Bazley's bounds for a two-electron quantum dot

Two electrons in ℝ² have H = ½(p₁² + p₂² + r₁² + r₂²) + V in oscillator units, with V = 0.3/r at distance r. In effective atomic units that is ω = 100/9. E is the second level with relative angular momentum 0 (a singlet) and an unexcited centre of mass.

Bounds are rounded outwards (lower ones down, upper ones up). Gaps and other percentages come from the printed numbers.

Write the state as f(r) times the free exp(−r²/4). On f, H = 2 + K + V, and means ⟨…⟩ have the weight r exp(−r²/2). Here Krᵏ = k rᵏ − k² rᵏ⁻², so Kr² = −4 + 2r² and Kr⁴ = −16r² + 4r⁴. ⟨Krᵏ⟩ = 0 and ⟨r⟩ = μ = √(π/2) ≈ 1.253314 give ⟨r⁻¹⟩ = μ, ⟨r²⟩ = 2, ⟨r³⟩ = 3μ, ⟨r⁴⟩ = 8, ⟨r⁵⟩ = 15μ, ⟨r⁶⟩ = 48, ⟨r⁷⟩ = 105μ, ⟨r⁸⟩ = 384 and ⟨r⁹⟩ = 945μ.

K has eigenfunctions f₀ = 1, f₁ = 1 − (1/2)r² and f₂ = 1 − r² + (1/8)r⁴, at 0, 2 and 4, and ⟨f₁²⟩ = ⟨1 − r² + (1/4)r⁴⟩ = 1 − 2 + 2 = 1 and ⟨f₂²⟩ = ⟨1 − 2r² + (5/4)r⁴ − (1/4)r⁶ + (1/64)r⁸⟩ = 1 − 4 + 10 − 12 + 6 = 1. If P projects on the first n, Schwarz's inequality gives Bazley's V ≥ P(PV⁻¹P)⁻¹P. K plus this smaller operator is an n × n matrix with all other levels untouched, so its levels are lower bounds. V⁻¹ = r/0.3 needs
⟨f₀|r|f₀⟩ = ⟨r⟩ = μ
⟨f₀|r|f₁⟩ = ⟨r − (1/2)r³⟩ = μ − (3/2)μ = −(1/2)μ
⟨f₁|r|f₁⟩ = ⟨r − r³ + (1/4)r⁵⟩ = μ − 3μ + (15/4)μ = (7/4)μ
⟨f₀|r|f₂⟩ = ⟨r − r³ + (1/8)r⁵⟩ = μ − 3μ + (15/8)μ = −(1/8)μ
⟨f₁|r|f₂⟩ = ⟨r − (3/2)r³ + (5/8)r⁵ − (1/16)r⁷⟩ = μ − (9/2)μ + (75/8)μ − (105/16)μ = −(11/16)μ
⟨f₂|r|f₂⟩ = ⟨r − 2r³ + (5/4)r⁵ − (1/4)r⁷ + (1/64)r⁹⟩ = μ − 6μ + (75/4)μ − (105/4)μ + (945/64)μ = (145/64)μ.
Normalized, V⁻¹ ≈ [[4.178, −2.089, −0.5222], [−2.089, 7.311, −2.872], [−0.5222, −2.872, 9.465]], which is inverted before rounding.
For n = 2, inverting and adding K gives [[0.2793, 0.0798], [0.0798, 2.1596]], with second eigenvalue 1.21945 + √(0.94015² + 0.0798²) ≈ 2.163 < 4, so E − 2 ≥ 2.162.
For n = 3, inverting and adding K gives [[0.2972, 0.1037, 0.0479], [0.1037, 2.1915, 0.0638], [0.0479, 0.0638, 4.1277]], with second eigenvalue 2.195 < 6, so E − 2 ≥ 2.194.

From above, ⟨1/r − (1/2)r⟩ = μ − (1/2)μ = (1/2)μ and ⟨1/r − r + (1/4)r³⟩ = μ − μ + (3/4)μ = (3/4)μ give the Ritz matrix [[0.376, 0.188], [0.188, 2.282]], with second eigenvalue 1.329 + √(0.953² + 0.188²) ≈ 2.300. Here are the bounds on E − 2, with gaps relative to V's shift of this level, about 0.274.
n | lower | upper | gap
2 | 2.162 | 2.301 | 51%
3 | 2.194 | 2.285 | 33%
4 | 2.209 | 2.281 | 26%
8 | 2.232 | 2.277 | 16%
16 | 2.246 | 2.275 | 11%
32 | 2.254 | 2.275 | 7.7%
The last step divides the gap by 11/7.7 ≈ 1.4 ≈ 2^0.5, and 94% of the rest is the lower bound's, measured from the middle of the final enclosure. Even functions miss the cusp f′(0)/f(0) = 3/10. Inner projections and Rayleigh–Ritz on 8 powers of r, odd ones included (30 ms), give 2.2737813952 ≤ E − 2 ≤ 2.2737814032. Altogether 4.2737813952 ≤ E ≤ 4.2737814032.